Building Bazley's bound for ¹A′, ³A′ and ³A″ in BHeH⁶⁺ (isosceles triangle with apex angle 120°, R = 1 bohr)

Two electrons move in the continuum around fixed nuclei: B and He are each a distance R from H, at an angle of 120°, where R = 1. In atomic units Ĥ = h₁ + h₂ + 1/r₁₂, with h = −∇²/2 − 5/r_B − 1/r_H − 2/r_He. Energies omit the nuclear repulsion, 2/1 + 5/1 + 10/1.732 ≈ 12.774. The point group is Cs, with B at (0.54, 0, 0), H at (−0.37, −0.40, 0) and He at (−1.18, 0.20, 0). In each of the sectors ¹A′ (totally symmetric), ³A′ and ³A″ (transforming like z), the levels are E₀ ≤ E₁ ≤ …, with each multiplet counted once. Which configurations carry the lower bound on E₀?

Bounds are rounded outwards (lower ones down, upper ones up). Gaps and percentages come from the printed numbers.

The states of h below −2.06 are counted by the eigenvalues above 1 of its Birman–Schwinger kernel. Expanding that in 1518 Sturmians, with a bound on the rest, shows that eigenvalue number 19 is at most 0.974, so there are only 18: 13×a′ + 5×a″. Gaussian orbitals |i⟩ approximate those, and 6×a′ + 2×a″ more, marked °, allow for correlation. Bounds on their residuals prove h ≥ Σ eᵢ|i⟩⟨i| − 2.06(1 − P), where P projects on all 26. These are the main ones used below, with their radius about the centre of charge, their mean inverse distance from each kind of centre (which shows where they sit) and their e:

orbital | √⟨r²⟩ | ⟨1/r_B⟩ | ⟨1/r_H⟩ | ⟨1/r_He⟩ | e
1a′ | 0.636 | 4.99 | 1.01 | 0.58 | −14.667
2a′ | 0.951 | 1.05 | 1.66 | 1.39 | −6.663
3a′ | 1.10 | 1.18 | 1.11 | 0.90 | −5.261
1a″ | 1.08 | 1.29 | 0.91 | 0.60 | −5.099
4a′ | 1.2 | 1.10 | 0.95 | 1.41 | −4.770
5a′ | 1.4 | 1.32 | 0.65 | 0.52 | −4.609
2a″ | 1.6 | 0.74 | 0.79 | 0.79 | −3.379
7a′ | 1.9 | 0.64 | 0.76 | 0.63 | −3.089
4a″ | 2.3 | 0.64 | 0.53 | 0.41 | −2.605
10a′ | 2.7 | 0.62 | 0.44 | 0.36 | −2.374
12a′ | 2.5 | 0.52 | 0.49 | 0.65 | −2.307
6a″° | 1.3 | 1.78 | 1.03 | 0.63 | −1.373
15a′° | 1.5 | 1.13 | 1.47 | 0.90 | −1.327
7a″° | 1.5 | 1.71 | 0.90 | 0.55 | −0.828
17a′° | 1.4 | 2.26 | 0.95 | 0.86 | −0.289
18a′° | 1.7 | 0.82 | 0.89 | 3.44 | −0.233
19a′° | 1.4 | 4.59 | 0.90 | 0.72 | 0.286

Without repulsion a configuration has its bare energy, the sum of its e. A state with an electron outside P is only known to lie above −14.667 − 2.06 = −16.727, a ceiling on every bound from these orbitals. Bazley's projection restores part of the repulsion: by Cauchy–Schwarz, 1/r₁₂ is at least the operator that is (Q r₁₂ Q)⁻¹ on a set Q of configurations and 0 elsewhere, so that replacement lowers every level. A bound is set either by an eigenvalue of the matrix inside Q or by something left outside. Q starts from the lowest configuration. Each later step adds the lowest one outside if that holds the bound down, and otherwise the one that gains most at that step. The first few give a certificate: with their bare energies D on a diagonal and a rounded matrix M ≥ Q r₁₂ Q, completing squares in D + M⁻¹ − x leaves as many negative ones as there are eigenvalues below x. That is done with the exact M⁻¹ and shown rounded, without terms under 0.0005, and rounding M and x can leave it a little below the table's row for the same configurations. The conclusions use each table's last row, and not these short certificates.

¹A′ has 19·20/2 (a′⊗a′) + 7·8/2 (a″⊗a″) = 218 configurations. From above, 128 correlated Gaussians give −26.3695, which leaves 2.9645 to recover from bare (1a′)².

added to Q | its bare energy | bound set by | E₀ ≥ | recovered
(1a′)² | −14.667 − 14.667 = −29.334 | Q's matrix | −27.055 | 76.9%
1a′ 5a′ | −14.667 − 4.609 = −19.276 | Q's matrix | −27.001 | 78.7%
1a′ 19a′° | −14.667 + 0.286 = −14.381 | Q's matrix | −26.930 | 81.1%
1a′ 2a′ | −14.667 − 6.663 = −21.330 | Q's matrix | −26.902 | 82.0%
1a′ 12a′ | −14.667 − 2.307 = −16.974 | Q's matrix | −26.881 | 82.7%
1a′ 10a′ | −14.667 − 2.374 = −17.041 | Q's matrix | −26.859 | 83.5%
1a′ 18a′° | −14.667 − 0.233 = −14.900 | Q's matrix | −26.844 | 84.0%
all 218 |  | Q's matrix | −26.660 | 90.2%

For the first three, with x = −26.937:

rows of M | rows of M⁻¹, to four decimals | diagonal of D + M⁻¹ − x
0.440  −0.113  −0.097 | 2.4138  0.2910  0.3008 | 0.0168
−0.113  1.140  −0.196 | 0.2910  0.9439  0.2203 | 8.6049
−0.097  −0.196  0.968 | 0.3008  0.2203  1.1078 | 13.6638

The quadratic form is about 13.664(v₃ + 0.022v₁ + 0.016v₂)² + 8.601(v₂ + 0.033v₁)² + 0.0006v₁². Outside Q nothing is below 1a′ 2a′ at −21.330, so E₀ ≥ −26.937, against the table's −26.930.

³A′ has 19·18/2 (a′⊗a′) + 7·6/2 (a″⊗a″) = 192 configurations. From above, 256 correlated Gaussians give −20.4549, which leaves 0.8751 to recover from bare 1a′ 2a′.

added to Q | its bare energy | bound set by | E₀ ≥ | recovered
1a′ 2a′ | −14.667 − 6.663 = −21.330 | Q's matrix | −20.546 | 89.6%
1a′ 4a′ | −14.667 − 4.770 = −19.437 | Q's matrix | −20.516 | 93.0%
1a′ 7a′ | −14.667 − 3.089 = −17.756 | Q's matrix | −20.510 | 93.7%
1a′ 3a′ | −14.667 − 5.261 = −19.928 | Q's matrix | −20.505 | 94.3%
1a′ 15a′° | −14.667 − 1.327 = −15.994 | Q's matrix | −20.501 | 94.7%
2a′ 17a′° | −6.663 − 0.289 = −6.952 | Q's matrix | −20.498 | 95.1%
2a′ 4a′ | −6.663 − 4.770 = −11.433 | Q's matrix | −20.495 | 95.4%
all 192 |  | Q's matrix | −20.467 | 98.6%

For the first three, with x = −20.511:

rows of M | rows of M⁻¹, to four decimals | diagonal of D + M⁻¹ − x
1.276  −0.331  −0.163 | 0.8421  0.1980  0.0550 | 0.0231
−0.331  1.368  0.143 | 0.1980  0.7831  −0.0403 | 1.8571
−0.163  0.143  1.980 | 0.0550  −0.0403  0.5125 | 3.2675

The quadratic form is about 3.267(v₃ + 0.017v₁ − 0.012v₂)² + 1.857(v₂ + 0.107v₁)² + 0.0009v₁². Outside Q nothing is below 1a′ 3a′ at −19.928, so E₀ ≥ −20.511, against the table's −20.510.

³A″ has 19·7 (a′⊗a″) = 133 configurations. From above, 256 correlated Gaussians give −18.6666, which leaves 1.0994 to recover from bare 1a′ 1a″.

added to Q | its bare energy | bound set by | E₀ ≥ | recovered
1a′ 1a″ | −14.667 − 5.099 = −19.766 | Q's matrix | −18.799 | 88.0%
1a′ 4a″ | −14.667 − 2.605 = −17.272 | Q's matrix | −18.778 | 89.9%
1a′ 7a″° | −14.667 − 0.828 = −15.495 | Q's matrix | −18.752 | 92.2%
1a′ 2a″ | −14.667 − 3.379 = −18.046 | Q's matrix | −18.739 | 93.4%
1a′ 6a″° | −14.667 − 1.373 = −16.040 | Q's matrix | −18.733 | 94.0%
1a″ 5a′ | −5.099 − 4.609 = −9.708 | Q's matrix | −18.726 | 94.6%
5a′ 7a″° | −4.609 − 0.828 = −5.437 | Q's matrix | −18.724 | 94.8%
all 133 |  | Q's matrix | −18.694 | 97.5%

For the first three, with x = −18.754:

rows of M | rows of M⁻¹, to four decimals | diagonal of D + M⁻¹ − x
1.035  −0.248  −0.140 | 1.0355  0.1767  0.1997 | 0.0235
−0.248  2.054  −0.532 | 0.1767  0.5804  0.2786 | 2.0624
−0.140  −0.532  1.197 | 0.1997  0.2786  0.9826 | 4.2416

The quadratic form is about 4.242(v₃ + 0.047v₁ + 0.066v₂)² + 2.044(v₂ + 0.080v₁)² + 0.0010v₁². Outside Q nothing is below 1a′ 2a″ at −18.046, so E₀ ≥ −18.754, against the table's −18.752.

Taking out of the full Q every configuration with an orbital of one symmetry lowers the bounds by:

orbitals | ¹A′ | ³A′ | ³A″
a′ | 2.674 (to bare (1a′)²) | 0.863 (to bare 1a′ 2a′) | 1.072 (to bare 1a′ 1a″)
a″ | 0.030 | 0.002 | 1.072 (to bare 1a′ 1a″)

The full bounds took 15 s. In the vector that attains each (uncertified), the slack comes from the projected repulsion and from replacing h by e. Those two parts reach from the unrounded bound up to that vector's own true energy, and so need not add up to the gap to the Gaussians' upper bound. That gap is also given relative to the ionization energy (the ion's ground energy, from a separate trial function, less this level's upper bound: −14.665 + 26.369 = 11.704 for ¹A′, −14.665 + 20.454 = 5.789 for ³A′, −14.665 + 18.666 = 4.001 for ³A″).

sector | leading weights | true − projected repulsion | ⟨h₁ + h₂⟩ − bare | gap
¹A′ | (1a′)² 0.993, 1a′ 5a′ 0.0023, 1a′ 2a′ 0.0015 | 2.8892 − 2.5939 = 0.2953 | 0.0188 | 0.2905 (2.5%)
³A′ | 1a′ 2a′ 0.975, 1a′ 4a′ 0.015, 1a′ 3a′ 0.0069 | 0.8226 − 0.8162 = 0.0064 | 0.0078 | 0.0121 (0.21%)
³A″ | 1a′ 1a″ 0.974, 1a′ 2a″ 0.013, 1a′ 4a″ 0.0075 | 1.0347 − 1.0119 = 0.0228 | 0.0174 | 0.0274 (0.68%)